He⁺ in a hard sphere with a square-planar field and a magnetic field

In atomic units and without spin, H = ½(p + A)² − 2/r + 0.2(x⁴ − 6x²y² + y⁴), with A = ½(−y, x, 0), in the continuum ball r < 2, with ψ = 0 at its wall. Enclose E, the lowest level with L_z ≡ 3 mod 4 and even parity in z. Levels are counted within that sector.

Bounds are rounded outwards (lower ones and floors down, upper ones up). Gaps come from the printed numbers.

Split off U = 0.2(x⁴ − 6x²y² + y⁴) + 0.125(x² + y²), which is at least −3.2 in the ball. The rest, including ½L_z, separates, and local energies bound its first levels:
level | orbital (m) | at least | with U = −3.2
1 | 2p (−1) | 0.074 | −3.126
2 | 4f (−1) | 4.072 | 0.872
3 | 3p (−1) | 4.546 | 1.346
4 | 4f (3) | 6.072 | 2.872
5 | 6h (−5) | 7.047 | 3.847
6 | 6h (−1) | 9.047 | 5.847

Try f = r(2 − r)Y(1, −1), where Y(ℓ, m) are normalized spherical harmonics with Condon–Shortley signs.
  (x⁴ − 6x²y² + y⁴)Y(1, −1) = r⁴[−(8√210/315)Y(3, 3) + (4√2310/3465)Y(5, 3) + (4√462/231)Y(5, −5)], and ⟨r⁴⟩ = 112/33.
  (x² + y²)Y(1, −1) = r²[(4/5)Y(1, −1) − (2√14/35)Y(3, −1)], and ⟨r²⟩ = 5/3.
With ⟨½p²⟩ = 21/8 and ⟨1/r⟩ = 7/8, E ≤ 2.625 − 1.75 − 0.5 + 1/6 ≤ 0.542, and the variance is 3.170. Temple's bound E ≥ ⟨H⟩ − variance/(ρ − ⟨H⟩) needs a floor ρ under level 2 but above ⟨H⟩, and 0.872 is one.

To raise it, replace U by sU − 3.2(1 − s), so that every level rises with s. A floor ρ for one level then stays valid at larger s. There, each negative root of (H − ρ)v = μ(H − ρ)²v in a basis gives a floor ρ + 1/μ for one of the levels below (Lehmann). With 168 polynomials, and each s chosen beforehand from their Ritz values:
s | floor used | new floors, from level 1 | seconds, given the matrices
0.55 | 5.847 for level 6 | −1.300, 2.691, 3.159, 4.757, 5.749 | 0.009
0.8 | 5.749 for level 5 | −0.473, 3.512, 3.969, 5.619 | 0.008
1 | 5.619 for level 4 | 0.187, 4.165, 4.612 | 0.008
With ρ = 4.165 as the floor for level 2, the single function f gives E ≥ 0.5417 − 3.170/3.623 ≥ −0.34. Three orthogonal functions, each normalized, do better:
function | row of H | row of H² | coefficient
r(2 − r)Y(1, −1) | 0.5417, 1.3362, −0.3129 | 3.4629, 14.8893, −3.3394 | 50
r(2 − r)(r − 5/4)Y(1, −1) | 1.3362, 5.5832, −0.3117 | 14.8893, 69.3185, −6.4096 | −10
r³(2 − r)Y(3, 3) | −0.3129, −0.3117, 7.2564 | −3.3394, −6.4096, 78.5328 | 1
That mixture has ⟨H⟩ ≈ 558.5704/2601 ≈ 0.2148, ⟨H²⟩ ≈ 572.5848/2601 ≈ 0.2201 and variance 0.174, so 0.170 ≤ E ≤ 0.215.

Lehmann's lower bound is Temple's for the best mixture. Here it and Ritz's upper bound use polynomials in r, x, y and z that vanish at the wall, and Δ ≈ 3.98 is the distance to level 2.
degree | functions | Lehmann from 0.872 | Lehmann from 4.165 | Ritz | gap/Δ | seconds, given the matrices
2 | 1 | −9.1 | −0.34 | 0.55 | 0.22 | 0.003
3 | 2 | −0.10 | 0.165 | 0.210 | 0.011 | 0.003
4 | 5 | 0.09 | 0.178 | 0.196 | 0.0045 | 0.003
5 | 8 | 0.111 | 0.182 | 0.195 | 0.0033 | 0.003
6 | 14 | 0.138 | 0.1844 | 0.1891 | 0.0012 | 0.003
8 | 30 | 0.18645 | 0.18706 | 0.18719 | 3.3e-5 | 0.003
10 | 55 | 0.18685 | 0.187129 | 0.187168 | 9.8e-6 | 0.005
12 | 91 | 0.1871613 | 0.18716232 | 0.18716252 | 5.0e-8 | 0.007

The best function has ⟨x⁴ − 6x²y² + y⁴⟩ ≈ −0.153 (f has 0) and ⟨x² + y²⟩ ≈ 1.02 (f has 1.33), and its largest weights are 0.9977 on Y(1, −1), 0.0012 on Y(3, 3), 0.0010 on Y(5, −5), 4.4e-5 on Y(3, −1) and 8.5e-6 on Y(5, 3) (uncertified).

Scaling the applied fields:
factor | steps in s | level 2's floor before | after | lower | upper
0.1 | 0 | 4.202 | 4.202 | 0.52522 | 0.52523
0.3 | 1 | 3.462 | 4.428 | 0.43422 | 0.43423
0.7 | 2 | 1.982 | 4.266 | 0.27950 | 0.27951
1 | 3 | 0.872 | 4.165 | 0.18716 | 0.18717
1.3 | 3 | −0.238 | 4.081 | 0.11459 | 0.11460